A ladder of bounds on the lowest ¹Σ⁺, ³Σ⁺ and ³Π levels of LiH₂³⁺ (line with spacings R and 2R, R = 1.25 bohr)

Two electrons move in the continuum around fixed nuclei: Li, H(1) and H(2) lie on a line in that order, with spacings R and 2R, where R = 1.25. In atomic units Ĥ = h₁ + h₂ + 1/r₁₂, with h = −∇²/2 − 3/r_Li − 1/r_H(1) − 1/r_H(2). Energies omit the nuclear repulsion, 3/1.25 + 1/2.5 + 3/3.75 = 3.6. The point group is C∞v, of whose rotations about the z axis only multiples of 45° are used to sort the states. In each of the sectors ¹Σ⁺ (totally symmetric), ³Σ⁺ and ³Π (transforming like x), the levels are E₀ ≤ E₁ ≤ …, with each multiplet counted once. Enclose E₀.

Bounds are rounded outwards (lower ones and ρ down, upper ones up). Percentage gaps come from the printed numbers.

The simplest bound unites the centres. With the hydrogen-like g_A = −∇²/2 − 5/r_A, h = (3/5)g_Li + (1/5)g_H(1) + (1/5)g_H(2), so dropping the repulsion and filling each g's shells gives at least −25 for singlets (1s²) and −15.625 for triplets (1s 2s). The states of h below −0.591 are counted by the eigenvalues above 1 of its Birman–Schwinger kernel. Expanding that in 1950 Sturmians, with a bound on the rest, shows that eigenvalue number 31 is at most 0.983, so there are only 30: 10×σ + 6×π + 3×δ + φ. Gaussian orbitals |i⟩ approximate those, and 5×σ + 2×π + δ more allow for correlation. Bounds on their residuals prove h ≥ Σ eᵢ|i⟩⟨i| − 0.591(1 − P), where P projects on all 41. These are the main ones used below, with their radius about the centre of charge, their mean inverse distance from each kind of centre (which shows where they sit) and their e:

orbital | √⟨r²⟩ | ⟨1/r_Li⟩ | ⟨1/r_H(1)⟩ | ⟨1/r_H(2)⟩ | e
1σ | 1.12 | 2.98 | 0.83 | 0.27 | −5.586
2σ | 1.15 | 0.90 | 1.43 | 0.39 | −2.647
1π | 1.73 | 0.83 | 0.66 | 0.28 | −1.999
3σ | 2.39 | 0.75 | 0.49 | 0.31 | −1.797
4σ | 2.7 | 0.44 | 0.48 | 0.95 | −1.677
2π | 2.6 | 0.45 | 0.48 | 0.38 | −1.246
5σ | 2.8 | 0.48 | 0.56 | 0.28 | −1.210
3π | 3.6 | 0.40 | 0.37 | 0.22 | −1.017
4π | 3.8 | 0.32 | 0.32 | 0.37 | −0.832

¹Σ⁺ has 15·16/2 (σ⊗σ) + 8·9/2 (π⊗π) + 4·5/2 (δ⊗δ) + 1·2/2 (φ⊗φ) = 167 configurations. ³Σ⁺ has 15·14/2 (σ⊗σ) + 8·7/2 (π⊗π) + 4·3/2 (δ⊗δ) = 139 configurations. ³Π has 15·8 (σ⊗π) + 8·4 (π⊗δ) + 4·1 (δ⊗φ) = 156 configurations. Without repulsion a configuration has its bare energy, the sum of its e. A state with an electron outside P is only known to lie above −5.586 − 0.591 = −6.177, a ceiling on every bound from these orbitals. Bazley's projection restores part of the repulsion: by Cauchy–Schwarz, 1/r₁₂ is at least the operator that is (Q r₁₂ Q)⁻¹ on a set Q of configurations and 0 elsewhere, so that replacement lowers every level.

Alone in Q, a configuration is lifted by 1/⟨r₁₂⟩, which is less than its true ⟨1/r₁₂⟩, while the others stay at their bare energies. The lowest few are:

sector | configuration | bare | ⟨r₁₂⟩ | bare + 1/⟨r₁₂⟩ | ⟨1/r₁₂⟩
¹Σ⁺ | (1σ)² | −5.586 − 5.586 = −11.172 | 0.7340 | −9.81 | 1.86
¹Σ⁺ | 1σ 2σ | −5.586 − 2.647 = −8.233 | 1.487 | −7.56 | 0.916
¹Σ⁺ | 1σ 3σ | −5.586 − 1.797 = −7.383 | 1.951 | −6.87 | 0.736
¹Σ⁺ | 1σ 4σ | −5.586 − 1.677 = −7.263 | 3.217 | −6.95 | 0.421
³Σ⁺ | 1σ 2σ | −5.586 − 2.647 = −8.233 | 1.602 | −7.61 | 0.731
³Σ⁺ | 1σ 3σ | −5.586 − 1.797 = −7.383 | 2.003 | −6.88 | 0.617
³Σ⁺ | 1σ 4σ | −5.586 − 1.677 = −7.263 | 3.228 | −6.95 | 0.374
³Σ⁺ | 1σ 5σ | −5.586 − 1.210 = −6.796 | 2.628 | −6.42 | 0.462
³Π | 1σ 1π | −5.586 − 1.999 = −7.585 | 1.627 | −6.97 | 0.736
³Π | 1σ 2π | −5.586 − 1.246 = −6.832 | 2.816 | −6.48 | 0.433
³Π | 1σ 3π | −5.586 − 1.017 = −6.603 | 3.251 | −6.30 | 0.386
³Π | 1σ 4π | −5.586 − 0.832 = −6.418 | 4.031 | −6.17 | 0.311

With Q made of all configurations of the lowest orbitals (37 s in all), each sector's first two levels are bounded as follows:

orbitals | size of Q in ¹Σ⁺ | E₀ ≥ | E₁ ≥ | size of Q in ³Σ⁺ | E₀ ≥ | E₁ ≥ | size of Q in ³Π | E₀ ≥ | E₁ ≥
1 | 1 | −9.810 | −8.233 | 0 | −8.233 | −7.383 | 0 | −7.585 | −6.832
2 | 3 | −9.787 | −7.534 | 1 | −7.609 | −7.383 | 0 | −7.585 | −6.832
4 | 4 | −9.783 | −7.532 | 1 | −7.609 | −7.383 | 2 | −6.970 | −6.832
5 | 7 | −9.766 | −7.529 | 3 | −7.602 | −7.263 | 3 | −6.967 | −6.832
8 | 13 | −9.753 | −7.519 | 7 | −7.595 | −6.967 | 8 | −6.961 | −6.603
12 | 25 | −9.747 | −7.505 | 16 | −7.586 | −6.955 | 14 | −6.960 | −6.603
18 | 47 | −9.738 | −7.502 | 34 | −7.584 | −6.952 | 36 | −6.949 | −6.459
30 | 83 | −9.735 | −7.498 | 63 | −7.581 | −6.951 | 81 | −6.945 | −6.454
35 | 126 | −9.670 | −7.482 | 102 | −7.569 | −6.946 | 115 | −6.937 | −6.446
41 | 167 | −9.598 | −7.448 | 139 | −7.554 | −6.940 | 156 | −6.918 | −6.443

For a normalized ψ of K symmetrized correlated Gaussians, λ = ⟨Ĥ⟩ is an upper bound and r = (Ĥ − λ)ψ is the residual. If λ < ρ ≤ E₁, then (Ĥ − E₀)(Ĥ − ρ) ≥ 0, which gives Temple's E₀ ≥ λ − ‖r‖²/(ρ − λ). Even with half its kinetic energy, h is certified to stay above −11. So with T the electrons' kinetic energy and any s > 0, Ĥ + c ≥ (T + s)/2 for c = 22 + s/2. Dividing the product by Ĥ + c discounts the residual's short wavelengths, and gives the weighted bound E₀ ≥ λ − μ(ρ + c)/(ρ − λ) for a certified μ ≥ 2⟨r|(T + s)⁻¹|r⟩. Both norms are rounded up far enough to cover the rounding of λ.

¹Σ⁺ has ρ = −7.448, s = 5 and c = 24.5:

K | λ | ‖r‖² | μ | Temple's bound | weighted bound | seconds
2 | −9.252 | 35.7 | 0.407 | −29.1 | −13.100 | 0.1
4 | −9.398 | 23.0 | 0.121 | −21.2 | −10.457 | 0.2
8 | −9.445 | 13.1 | 0.0298 | −16.01 | −9.700 | 0.4
16 | −9.4573 | 7.91 | 0.00606 | −13.40 | −9.5088 | 0.9
32 | −9.45954 | 3.24 | 0.000662 | −11.08 | −9.46516 | 2.1
64 | −9.459780 | 0.978 | 4.88×10⁻⁵ | −9.946 | −9.460194 | 5.0
128 | −9.4597973 | 0.422 | 3.19×10⁻⁶ | −9.670 | −9.4598244 | 15

In the last row ρ − λ = 2.0117973, so the weighted bound subtracts 3.19×10⁻⁶·17.052/2.0117973 ≤ 0.0000271.

³Σ⁺ has ρ = −6.94, s = 5 and c = 24.5:

K | λ | ‖r‖² | μ | Temple's bound | weighted bound | seconds
4 | −7.430 | 17.7 | 0.135 | −43.6 | −12.268 | 0.2
8 | −7.500 | 13.2 | 0.0655 | −31.1 | −9.554 | 0.5
16 | −7.531 | 7.11 | 0.0173 | −19.6 | −8.046 | 1
32 | −7.5401 | 3.58 | 0.00337 | −13.51 | −7.6388 | 2.0
64 | −7.5415 | 1.67 | 0.000381 | −10.32 | −7.5527 | 5.1
128 | −7.54170 | 0.708 | 3.65×10⁻⁵ | −8.72 | −7.54277 | 15
256 | −7.541720 | 0.299 | 4.18×10⁻⁶ | −8.039 | −7.541842 | 53

In the last row ρ − λ = 0.601720, so the weighted bound subtracts 4.18×10⁻⁶·17.56/0.601720 ≤ 0.000122.

³Π has ρ = −6.443, s = 5 and c = 24.5 (its Gaussians also reach ³Φ, which Bazley's bound puts above −6.177):

K | λ | ‖r‖² | μ | Temple's bound | weighted bound | seconds
4 | −6.848 | 16.3 | 0.0941 | −47.1 | −11.044 | 0.3
8 | −6.889 | 9.77 | 0.0231 | −28.8 | −7.825 | 0.7
16 | −6.902 | 4.35 | 0.00640 | −16.38 | −7.154 | 1.4
32 | −6.9058 | 2.60 | 0.00106 | −12.53 | −6.9472 | 3.3
64 | −6.90624 | 1.10 | 0.000173 | −9.29 | −6.91299 | 8.0
128 | −6.90630 | 0.473 | 2.84×10⁻⁵ | −7.93 | −6.90741 | 24
256 | −6.906310 | 0.415 | 8.51×10⁻⁶ | −7.803 | −6.906642 | 87

In the last row ρ − λ = 0.463310, so the weighted bound subtracts 8.51×10⁻⁶·18.057/0.463310 ≤ 0.000332.

Here are the lower bounds together. In brackets is each one's gap to the best upper bound, relative to the ionization energy (the ion's ground energy, from a separate trial function, less this level's upper bound: −5.582 + 9.459 = 3.877 for ¹Σ⁺, −5.582 + 7.541 = 1.959 for ³Σ⁺, −5.582 + 6.906 = 1.324 for ³Π).

method | ¹Σ⁺ | ³Σ⁺ | ³Π
united centres | −25 (401%) | −15.625 (413%) | −15.625 (659%)
bare | −11.172 (44%) | −8.233 (35%) | −7.585 (51%)
Bazley, one configuration | −9.810 (9.0%) | −7.609 (3.4%) | −6.971 (4.9%)
Bazley, 41 orbitals | −9.598 (3.6%) | −7.554 (0.63%) | −6.918 (0.88%)
Temple | −9.670 (5.4%) | −8.039 (25%) | −7.803 (68%)
weighted | −9.4598244 (0.00070%) | −7.541842 (0.0062%) | −6.906642 (0.025%)
E₀ ∈ | [−9.4598244, −9.4597973] | [−7.541842, −7.541720] | [−6.906642, −6.906310]

³Σ⁺ − ¹Σ⁺ is in [1.9179553, 1.9181044], and the first row whose bound on ³Σ⁺ proves that order is "bare". ³Π − ¹Σ⁺ is in [2.5531553, 2.5535144], and the first row whose bound on ³Π proves that order is "bare". Adding 3.6 for the centres puts ¹Σ⁺ above −5.860, at least 1.362 above separated ground-state Li⁺ + H⁺ + H⁺ (at most −(3 − 5/16)² ≤ −7.222, by a screened 1s² trial function). Adding 3.6 for the centres puts ³Σ⁺ above −3.942, at least 1.058 above separated ground-state Li²⁺ + H + H⁺ (−9/2 − 1/2 = −5). The lowest triplet is ³Σ⁺, as the same methods give ³Π ≥ −6.906642, ³Δ ≥ −6.309 and at least −6.177 in every other sector. The last trial functions have these means, which are not bounds (Σ runs over the electrons, and equivalent centres are averaged):

state | kinetic energy | r₁₂ | 1/r₁₂ | Σ1/r_Li | Σ1/r_H(1) | Σ1/r_H(2)
¹Σ⁺ | 7.219 | 0.871 | 1.550 | 5.324 | 1.711 | 0.545
³Σ⁺ | 5.862 | 1.85 | 0.639 | 3.736 | 2.124 | 0.710
³Π | 5.326 | 1.97 | 0.610 | 3.614 | 1.438 | 0.561